Finite-size gap criteria for a 4-state chain with a matrix-product ground state

On an infinite chain with the states |0⟩, |1⟩, |2⟩, |3⟩, Ω has amplitudes ⋯A(s₁)A(s₂)⋯, where
A(0) = [[0,1], [0,0]]
A(1) = [[1,0], [0,0]]
A(2) = [[0,0], [1,1]]
A(3) = [[1,1], [0,1]]
In H = Σhᵢ, each h projects 2 adjacent sites on the kernel of their density matrix in Ω. Bound the bulk gap Δ.

All bounds are rounded outwards (lower ones down, upper ones up). The percentage width comes from the printed bounds, as does the percentage after “at least”, which is rounded down.

The entries of A(s₁)A(s₂) give the 2-site states that occur in Ω:
(1,1): |02⟩ + |11⟩ + |13⟩ + |31⟩ + |32⟩ + |33⟩
(1,2): |02⟩ + |03⟩ + |10⟩ + |13⟩ + |30⟩ + |32⟩ + 2|33⟩
(2,1): |21⟩ + |22⟩ + |23⟩ + |32⟩
(2,2): |20⟩ + |22⟩ + 2|23⟩ + |32⟩ + |33⟩
They span 4 of 16 dimensions. Products of length 1 span all 2×2 matrices and 2 sites have exactly 4 zero-energy states. So on any longer stretch those differ only by their end indices, and Ω is the infinite chain's only one. The range of h is the orthogonal complement, spanned by these vectors:
|00⟩
|01⟩
|12⟩
|02⟩ − |13⟩; |03⟩ − |10⟩; |03⟩ − |30⟩; |02⟩ − |03⟩ − |11⟩; |02⟩ − |03⟩ − |31⟩; |02⟩ + |22⟩ − |32⟩; |20⟩ + |21⟩ − |22⟩; |20⟩ + |22⟩ − |23⟩; |02⟩ + |03⟩ + |20⟩ − |33⟩

H² is H plus anticommutators, and only those of overlapping terms can be negative. Projectors obey {h₁,h₂} ≥ −c(h₁ + h₂), where c² is the largest eigenvalue x < 1 of h₁h₂. Its distinct blocks with such an x above 0:
On the 61 states connected to |002⟩ h₁ and h₂ have ranks 45 and 45; x = 0.169
So c ≤ 0.412: H² ≥ (1 − 2c)H gives Δ ≥ 0.176.

Finite-size criteria. Let εₘ be the least nonzero level of m consecutive terms. Here ε₄ ≥ 0.4758, so for weights wⱼ the translates of (Σwⱼhⱼ)² sum to at least ε₄(Σwⱼ)²H/4, by Cauchy–Schwarz. That sum counts the products of terms n apart with weight qₙ = Σwⱼwⱼ₊ₙ. Compared with q₁H², it lacks only products of commuting terms, which are ≥ 0, and h² = h bounds its excess.
Knabe's flat weights: w = (1, 1, 1, 1), q = (4, 3, 2, 1), so 3H² + H ≥ (4²/4)·0.4758H, and Δ ≥ 0.301.
Gosset and Mozgunov's j(m + 1 − j): w = (2, 3, 3, 2), q = (26, 21, 12, 4), so 21H² + 5H ≥ (10²/4)·0.4758H, and Δ ≥ 0.328.

The transfer map E(X) = ΣA(s)XA(s)ᵀ is [[2,1,1,2], [0,1,0,1], [0,0,1,1], [1,1,1,2]] on X₁₁,X₁₂,X₂₁,X₂₂. From x(x − 1)²(x − 4) = 0 its top eigenvalue is λ = 4, with left eigenvector L = [[1,1], [1,2]] and right R = [[4,1], [1,3]]. The next in modulus is 1, so the correlation length is 0.721.

One site has density matrix [[3,1,4,7], [1,4,5,6], [4,5,18,17], [7,6,17,23]]/48. A single mode Σₓe^(ikx)(Oₓ − ⟨O⟩)Ω is orthogonal to Ω, so Δ is at most its energy f/S, where f and S are the Fourier sums over all x of ⟨O₀†HOₓ⟩ and of the connected Cₓ = ⟨O₀†Oₓ⟩. The 9 best distinct bounds from the |s⟩⟨t|, with k the best multiple of π/2 or π/3 for each O:
O | ⟨O⟩ | C₀, C₁, C₂ | f | k | S | Δ ≤
|1⟩⟨0| | 1/48 | 143/2304, −1/2304, −1/2304 | 693/7696 − 0.00968 cos k | 0 | 415/6912 | 1.34
|1⟩⟨1| | 1/12 | 11/144, 1/72, 1/288 | 755/7696 + 0.00522 cos k | 0 | 49/432 | 0.911
|1⟩⟨3| | 1/8 | 89/192, 1/96, −1/768 | 0.681 − 0.0574 cos k | 0 | 277/576 | 1.30
|2⟩⟨0| | 1/12 | 1/18, 1/72, 1/288 | 3317/46176 + (121/15392) cos k | 0 | 5/54 | 414/481
|2⟩⟨1| | 5/48 | 167/2304, −25/2304, −5/1152 | 0.08907 − 0.04403 cos k | π/3 | 341/4992 | 0.982
|2⟩⟨2| | 3/8 | 15/64, −3/64, 0 | 0.2397 − (103/962) cos k | 0 | 9/64 | 0.944
|2⟩⟨3| | 17/48 | 815/2304, 179/2304, 11/576 | 0.381 + 0.0321 cos k | 0 | 0.560 | 0.738
|3⟩⟨1| | 1/8 | 13/192, 1/96, −1/768 | 97/1184 + (7/1776) cos k | 0 | 49/576 | 1.01
|3⟩⟨2| | 17/48 | 575/2304, 179/2304, 11/576 | 135/481 + 0.06036 cos k | 0 | 0.4559 | 0.749
Optimizing a plane wave of one tensor B that replaces the A's on 1, 2, 3, 4 sites (12, 48, 192, 768 parameters, 5 s) gives Δ ≤ 0.4136, 0.4122, 0.4122, 0.4122 at k = 0.

The lower bounds from each length follow. A semidefinite program also finds a γ for which H² − γH splits into positive m-term pieces and positive distant products, so Δ ≥ γ.
m | largest matrix | εₘ ≥ | Knabe | Gosset–Mozgunov | unknowns in the program | γ | seconds
2 | 61 | 0.5885 | 0.177 | 0.177 | 48 | 0.317 | 0.08
3 | 253 | 0.5043 | 0.256 | 0.283 | 1656 | 0.4084 | 5
4 | 1021 | 0.4758 | 0.301 | 0.328 | – | not run | 1

So 0.4084 ≤ Δ ≤ 0.4122, a width of 0.92% of the upper bound. The level ε₄ exceeds Δ by at least 15%.

Multiplying A(2) by t and rebuilding h gives these brackets, from γ on 3 terms and B on 3 sites:
t | correlation length | Δ
1/3 | 1.17 | 0.175 to 0.193
1/2 | 1.01 | 0.259 to 0.273
1 | 0.721 | 0.408 to 0.413
2 | 0.488 | 0.399 to 0.401
3 | 0.418 | 0.316 to 0.317
So t = 1 has a larger gap than t = 3, despite its longer correlation length.